Handy–Bessis bounds for the well 0.1x⁶ + 0.1x⁵ + 2x³

A particle on the whole line has H = ½p² + V, with V = 0.1x⁶ + 0.1x⁵ + 2x³ and ħ = m = 1. Bound the lowest level, E₀.

Bounds, including derived ones, are rounded outwards (lower ones down, upper ones up). Widths come from the printed numbers.

The lowest state has no node, so μₜ = ∫xᵗψ dx are the moments of a positive measure. For a test function h, (H − E)h = R with
  R = −0.5h″ + (0.1x⁶ + 0.1x⁵ + 2x³ − E)h.
At E = E₀, ∫Rψ dx = 0. Taking h = xᵗ gives
  0.1μₜ₊₆ + 0.1μₜ₊₅ + 2μₜ₊₃ − Eμₜ − 0.5t(t − 1)μₜ₋₂ = 0
With μ₀ = 1, in terms of E, μ₁, μ₂, μ₃, μ₄ and μ₅,
  μ₆ = 10E − 20μ₃ − μ₅
  μ₇ = −10E + 10Eμ₁ + 20μ₃ − 20μ₄ + μ₅
  μ₈ = 10 + 10E − 10Eμ₁ + 10Eμ₂ − 20μ₃ + 20μ₄ − 21μ₅
  μ₉ = −10 − 210E + 30μ₁ + 10Eμ₁ − 10Eμ₂ + 420μ₃ + 10Eμ₃ − 20μ₄ + 41μ₅

Their Hankel matrix must be positive. For instance,
  μ₄μ₆ − μ₅² = 10Eμ₄ − 20μ₃μ₄ − μ₄μ₅ − μ₅² ≥ 0
Where that fails, some h has R > 0, which the integral above forbids at E₀. At E = −15,
  h = x⁴ + 10x³ + 36x² + 55.2x + 31.06
  h″ = 12x² + 60x + 72
  R = 0.1x¹⁰ + 1.1x⁹ + 4.6x⁸ + 11.12x⁷ + 28.626x⁶ + 75.106x⁵ + 125.4x⁴ + 212.12x³ + 534x² + 798x + 429.9
R is positive, with minimum 0.067 at x ≈ −2.46. As h > 0 too, the local energy E + R/h exceeds E, and E₀ > −15 (Barta).
At E = −12,
  h = x⁸ + 13x⁷ + 66x⁶ + 162x⁵ + 188x⁴ + 80x³ + 33x² + 109x + 83.56
  h″ = 56x⁶ + 546x⁵ + 1980x⁴ + 3240x³ + 2256x² + 480x + 66
  R = 0.1x¹⁴ + 1.4x¹³ + 7.9x¹² + 24.8x¹¹ + 61x¹⁰ + 158.8x⁹ + 347.3x⁸ + 546.2x⁷ + 943.256x⁶ + 1745.356x⁵ + 1484x⁴ − 492.88x³ − 732x² + 1068x + 969.72
R is positive, with minimum 0.072 at x ≈ −2.76. Here h changes sign at x ≈ −3.06 and −1.70. Kept only where h < 0, so that hR < 0, the test function is a trial state of energy below E, so E₀ < −12.
The table has the best bounds found as more moments are used, each with an exactly checked h. Diagonalization guides the search for E. The interval's width is relative to the first excitation energy, E₁ − E₀ ≈ 6.21.

moments up to | matrix size | E₀ | width | seconds
x⁶ | 4 | ≥ −16.7 | — | 0.02
x⁸ | 5 | ≥ −16.7 | — | 0.03
x¹⁰ | 6 | ≥ −14.7 | — | 0.03
x¹² | 7 | [−14.3, −9.6] | 0.76 | 0.05
x¹⁴ | 8 | [−14.0, −12.3] | 0.27 | 0.05
x¹⁶ | 9 | [−13.40, −12.4] | 0.16 | 0.06
x²⁰ | 11 | [−13.29, −13.07] | 0.035 | 0.1
x²⁴ | 13 | [−13.183, −13.130] | 0.0085 | 0.1
x²⁸ | 15 | [−13.1599, −13.147] | 0.0021 | 0.2
x³² | 17 | [−13.1578, −13.1550] | 4.5×10⁻⁴ | 0.3
x⁴⁰ | 21 | [−13.155933, −13.15582] | 1.8×10⁻⁵ | 0.5

Any positive factor may multiply both the measure and the test function, which changes the recursion. With moments up to x²⁰, and factors scaled to the diagonalized state's size:

factor | E₀ | width
exp(−0.02x²) | [−13.29, −13.08] | 0.034
exp(−0.04x²) | [−13.30, −13.08] | 0.035
exp(−0.1x²) | [−13.29, −13.08] | 0.034
exp(−0.0015x⁴) | [−13.29, −13.08] | 0.034
exp(−0.004x⁴) | [−13.27, −13.10] | 0.027
exp(−0.01x⁴) | [−13.24, −13.113] | 0.020

With the factor exp(−0.01x⁴),
  R = −0.5h″ + 0.04x³h′ + (0.0992x⁶ + 0.1x⁵ + 2x³ + 0.06x² − E)h
  0.0992μₜ₊₆ + 0.1μₜ₊₅ + 2μₜ₊₃ + 0.02(2t + 3)μₜ₊₂ − Eμₜ − 0.5t(t − 1)μₜ₋₂ = 0
At E = −14,
  h = x⁶ + 10x⁵ + 38x⁴ + 69x³ + 63x² + 29x + 7.43
  h′ = 6x⁵ + 50x⁴ + 152x³ + 207x² + 126x + 29
  h″ = 30x⁴ + 200x³ + 456x² + 414x + 126
  R = 0.0992x¹² + 1.092x¹¹ + 4.7696x¹⁰ + 12.6448x⁹ + 33.4496x⁸ + 87.7768x⁷ + 163.997056x⁶ + 279.163x⁵ + 583.82x⁴ + 883.76x³ + 654.4458x² + 199x + 41.02
R is positive, with minimum 0.026 at x ≈ −2.50. Also h > 0, so E₀ > −14.
At E = −12.6,
  h = x⁸ + 16x⁷ + 108.6x⁶ + 409x⁵ + 939x⁴ + 1356.8x³ + 1219.7x² + 635.1x + 150.66
  h′ = 8x⁷ + 112x⁶ + 651.6x⁵ + 2045x⁴ + 3756x³ + 4070.4x² + 2439.4x + 635.1
  h″ = 56x⁶ + 672x⁵ + 3258x⁴ + 8180x³ + 11268x² + 8140.8x + 2439.4
  R = 0.0992x¹⁴ + 1.6872x¹³ + 12.37312x¹² + 53.4328x¹¹ + 166.4288x¹⁰ + 451.13456x⁹ + 1119.85424x⁸ + 2370.91192x⁷ + 4338.995472x⁶ + 7516.09x⁵ + 11643.358x⁴ + 13370.51x³ + 9743.2596x² + 3931.86x + 678.616
R is positive, with minimum 0.043 at x ≈ −2.75. Here h changes sign at x ≈ −3.20 and −1.66, so E₀ < −12.6.

moments up to | E₀ with this factor | width | seconds
x⁶ | ≥ −16.5 | — | 0.02
x⁸ | [−16.1, 13.7] | 4.8 | 0.05
x¹⁰ | [−14.8, −5.2] | 1.5 | 0.04
x¹² | [−13.8, −10.0] | 0.61 | 0.05
x¹⁴ | [−13.8, −12.75] | 0.17 | 0.06
x¹⁶ | [−13.39, −12.84] | 0.089 | 0.06
x²⁰ | [−13.24, −13.113] | 0.020 | 0.1
x²⁴ | [−13.164, −13.136] | 0.0045 | 0.1
x²⁸ | [−13.1593, −13.1540] | 8.5×10⁻⁴ | 0.2
x³² | [−13.1565, −13.15542] | 1.7×10⁻⁴ | 0.3
x⁴⁰ | [−13.155915, −13.155882] | 5.3×10⁻⁶ | 0.5

E₀ is concave in the coefficient of x⁵ in V, with slope ⟨x⁵⟩. The same method gives E₀ ≥ −12.901261 at 0.097 and E₀ ≥ −13.416365 at 0.103. The chords to E₀ ≤ −13.155882 at 0.1 put ⟨x⁵⟩ in [−86.9, −84.8], and diagonalization gives −85.8.

Let E* be the lowest level for V = 0.1x⁶ + 0.1x⁵ + x³. With test functions exp(−0.01x⁴) h,
  R = −0.5h″ + 0.04x³h′ + (0.0992x⁶ + 0.1x⁵ + x³ + 0.06x² − E)h
  0.0992μₜ₊₆ + 0.1μₜ₊₅ + μₜ₊₃ + 0.02(2t + 3)μₜ₊₂ − Eμₜ − 0.5t(t − 1)μₜ₋₂ = 0
  μ₆ = (1250E − 75μ₂ − 1250μ₃ − 125μ₅)/124
  μ₇ = (−156250E + 155000Eμ₁ + 9375μ₂ + 140750μ₃ − 155000μ₄ + 15625μ₅)/15376
At E = −4,
  h = x⁴ + 9x³ + 27x² + 31x + 15
  h′ = 4x³ + 27x² + 54x + 31
  h″ = 12x² + 54x + 54
  R = 0.0992x¹⁰ + 0.9928x⁹ + 3.5784x⁸ + 6.7752x⁷ + 13.808x⁶ + 30.12x⁵ + 38.78x⁴ + 54.1x³ + 102.9x² + 97x + 33
R is positive, with minimum 0.22 at x ≈ −2.03. Also h > 0, so E* > −4.
At E = 1,
  h = x⁴ − 10x³ + 20x² + 100x − 100
  h′ = 4x³ − 30x² + 40x + 100
  h″ = 12x² − 60x + 40
  R = 0.0992x¹⁰ − 0.892x⁹ + 0.984x⁸ + 12.92x⁷ − 9.7x⁶ + 8.2x⁵ + 101.8x⁴ − 80x³ − 32x² − 70x + 80
R is positive, with minimum 5.3 at x ≈ 0.877. Here h changes sign at x ≈ −2.61 and 0.904, so E* < 1.
Moments up to x⁴⁰ put E* in [−2.660066, −2.6600524], and E* − E₀ in [10.4958160, 10.4958626].